Critical couplings of the tail (r² − 1)²/r¹⁰ outside a hard core, from Birman–Schwinger traces

In the continuum in three dimensions, H = −∇² − g v(r) (ħ = 1, mass ½), with v(r) = (r² − 1)²/r¹⁰ outside a hard core at r = 1, where the wavefunction vanishes. Bound states with ℓ = 0 appear at couplings g₁ < g₂ < …. Bound the first two from the sums Tₙ = Σⱼ gⱼ⁻ⁿ, then repeat for ℓ = 1 and for ℓ = 2.

Bounds are rounded outwards (lower ones down, upper ones up). Percentages come from the printed numbers.

At zero energy the decaying radial function is f/r, with f″ = −g v f and f(∞) = 1. It fits the core when the Jost function D(g) = f(1) vanishes. In f = Σ(−g)ⁿfₙ, with f₀ = 1, the step from v fₙ to fₙ₊₁ turns r^(−p) into r^(2−p)/((p − 2)(p − 1)). With D = Σ(−g)ⁿdₙ:

v f₀ = 1/r⁶ − 2/r⁸ + 1/r¹⁰
f₁ = 1/(20r⁴) − 1/(21r⁶) + 1/(72r⁸)
d₁ = 1/20 − 1/21 + 1/72 = 41/2520 ≈ 0.01626984
v f₁ = 1/(20r¹⁰) − 31/(210r¹²) + 401/(2520r¹⁴) − 19/(252r¹⁶) + 1/(72r¹⁸)
f₂ = 1/(1440r⁸) − 31/(23100r¹⁰) + 401/(393120r¹²) − 19/(52920r¹⁴) + 1/(19584r¹⁶)
d₂ = 1/1440 − 31/23100 + 401/393120 − 19/52920 + 1/19584 ≈ 0.00006452746
d₃ ≈ 1.129596×10⁻⁷, d₄ ≈ 1.108999×10⁻¹⁰, d₅ ≈ 6.957178×10⁻¹⁴

Decimals are shown rounded, and later steps use unrounded values. D is the determinant Π(1 − g/gⱼ) of a positive kernel, so T₁ = d₁, T₂ = d₁T₁ − 2d₂, and so on by Newton's identities:

T₂ = 1681/6350400 − 664109/5145940800 = 261773/1929727800 ≈ 0.0001356528
T₃ ≈ 2.207050×10⁻⁶ − 1.049852×10⁻⁶ + 3.388787×10⁻⁷ ≈ 1.496077×10⁻⁶
T₄ ≈ 2.4340933×10⁻⁸ − 8.753332×10⁻⁹ + 1.837834×10⁻⁹ − 4.43600×10⁻¹⁰ ≈ 1.698184×10⁻⁸
T₅ ≈ 1.936205×10⁻¹⁰

Positivity means Tₙ^(−1/n) < g₁ < Tₙ₋₁/Tₙ. By Bonferroni's inequalities, the first zero of D cut off at order n is a lower bound for odd n and an upper one for even n. A validated node count gives 87.62488 < g₁ < 87.62489, and brackets give each printed bound's relative error, from the middle of that interval.

n | Tₙ^(−1/n) | Tₙ₋₁/Tₙ | zero at order n
1 | 61.4 (30%) | none | 61.4 (30%)
2 | 85.8 (2.1%) | 120.0 (37%) | 106.2 (21%)
3 | 87.43 (0.22%) | 90.7 (3.5%) | 86.80 (0.94%)
4 | 87.599 (0.030%) | 88.10 (0.54%) | 87.673 (0.055%)
5 | 87.6213 (0.0041%) | 87.707 (0.094%) | 87.6230 (0.0022%)

Four traces also define a 2×2 Ritz problem, (T₁ − gT₂)(T₃ − gT₄) = (T₂ − gT₃)², or g² − 1121.688g + 90831.09 = 0. Its roots G₁ ≈ 87.859 and G₂ ≈ 1033.8 give g₁ ≤ 87.86, 2.0 times closer than T₃/T₄, and g₂ ≤ 1034. Taking G₂⁻⁴ ≈ 8.75×10⁻¹³ out of T₄ raises that trace's bound from 87.5999 to g₁ ≥ 87.6010, which removes 4.4% of its error. Taking G₁⁻² ≈ 0.00012955 out of T₂ gives g₂ ≥ 404, which is 16% below the node count's g₂ ≈ 480.42.

For ℓ = 1, the divisor is (p − 2)(p + 1):
v f₀ = 1/r⁶ − 2/r⁸ + 1/r¹⁰
f₁ = 1/(28r⁴) − 1/(27r⁶) + 1/(88r⁸)
d₁ = 1/28 − 1/27 + 1/88 = 167/16632 ≈ 0.01004089
v f₁ = 1/(28r¹⁰) − 41/(378r¹²) + 2015/(16632r¹⁴) − 71/(1188r¹⁶) + 1/(88r¹⁸)
f₂ = 1/(2464r⁸) − 41/(49140r¹⁰) + 403/(598752r¹²) − 71/(282744r¹⁴) + 1/(26752r¹⁶)
d₂ = 1/2464 − 41/49140 + 403/598752 − 71/282744 + 1/26752 ≈ 0.00003082980
d₃ ≈ 4.539519×10⁻⁸, d₄ ≈ 3.912544×10⁻¹¹
T₂ = 27889/276623424 − 1550221/25141596480 ≈ 0.00003915976
T₃ ≈ 3.93198686×10⁻⁷ − 3.09558521×10⁻⁷ + 1.36185582×10⁻⁷ ≈ 2.198257×10⁻⁷
T₄ ≈ 2.207245×10⁻⁹ − 1.207288×10⁻⁹ + 4.558079×10⁻¹⁰ − 1.565018×10⁻¹⁰ ≈ 1.299263×10⁻⁹
Then g² − 1736.432g + 263651.4 = 0, so 166.56 ≤ g₁ ≤ 168.2 and, from T₂, 514 ≤ g₂ ≤ 1569.

For ℓ = 2, the divisor is (p − 2)(p + 3):
v f₀ = 1/r⁶ − 2/r⁸ + 1/r¹⁰
f₁ = 1/(36r⁴) − 1/(33r⁶) + 1/(104r⁸)
d₁ = 1/36 − 1/33 + 1/104 = 73/10296 ≈ 0.007090132
v f₁ = 1/(36r¹⁰) − 17/(198r¹²) + 1009/(10296r¹⁴) − 85/(1716r¹⁶) + 1/(104r¹⁸)
f₂ = 1/(3744r⁸) − 17/(29700r¹⁰) + 1009/(2100384r¹²) − 85/(456456r¹⁴) + 1/(34944r¹⁶)
d₂ = 1/3744 − 17/29700 + 1009/2100384 − 85/456456 + 1/34944 ≈ 0.00001749172
d₃ ≈ 2.199388×10⁻⁸, d₄ ≈ 1.676501×10⁻¹¹
T₂ = 5329/106007616 − 488633/13967553600 ≈ 0.00001528654
T₃ ≈ 1.0838358×10⁻⁷ − 1.2401859×10⁻⁷ + 6.598164×10⁻⁸ ≈ 5.034663×10⁻⁸
T₄ ≈ 3.569643×10⁻¹⁰ − 2.673878×10⁻¹⁰ + 1.559395×10⁻¹⁰ − 6.706006×10⁻¹¹ ≈ 1.784559×10⁻¹⁰
Then g² − 2565.611g + 638159.5 = 0, so 273.61 ≤ g₁ ≤ 279.1 and, from T₂, 639 ≤ g₂ ≤ 2287.

In these two cases node counts give g₁ ≈ 166.76 and 274.44, and g₂ ≈ 643.35 and 836.52, so g₂/g₁ goes from 5.48 to 3.86 and 3.05. Bargmann's 1/T₁ now falls short of g₁ by 40% and 49%, and T₂^(−1/2) by 4.2% and 6.8%. Since 279.1 < 404, the first ℓ = 2 level binds before the second ℓ = 0 level.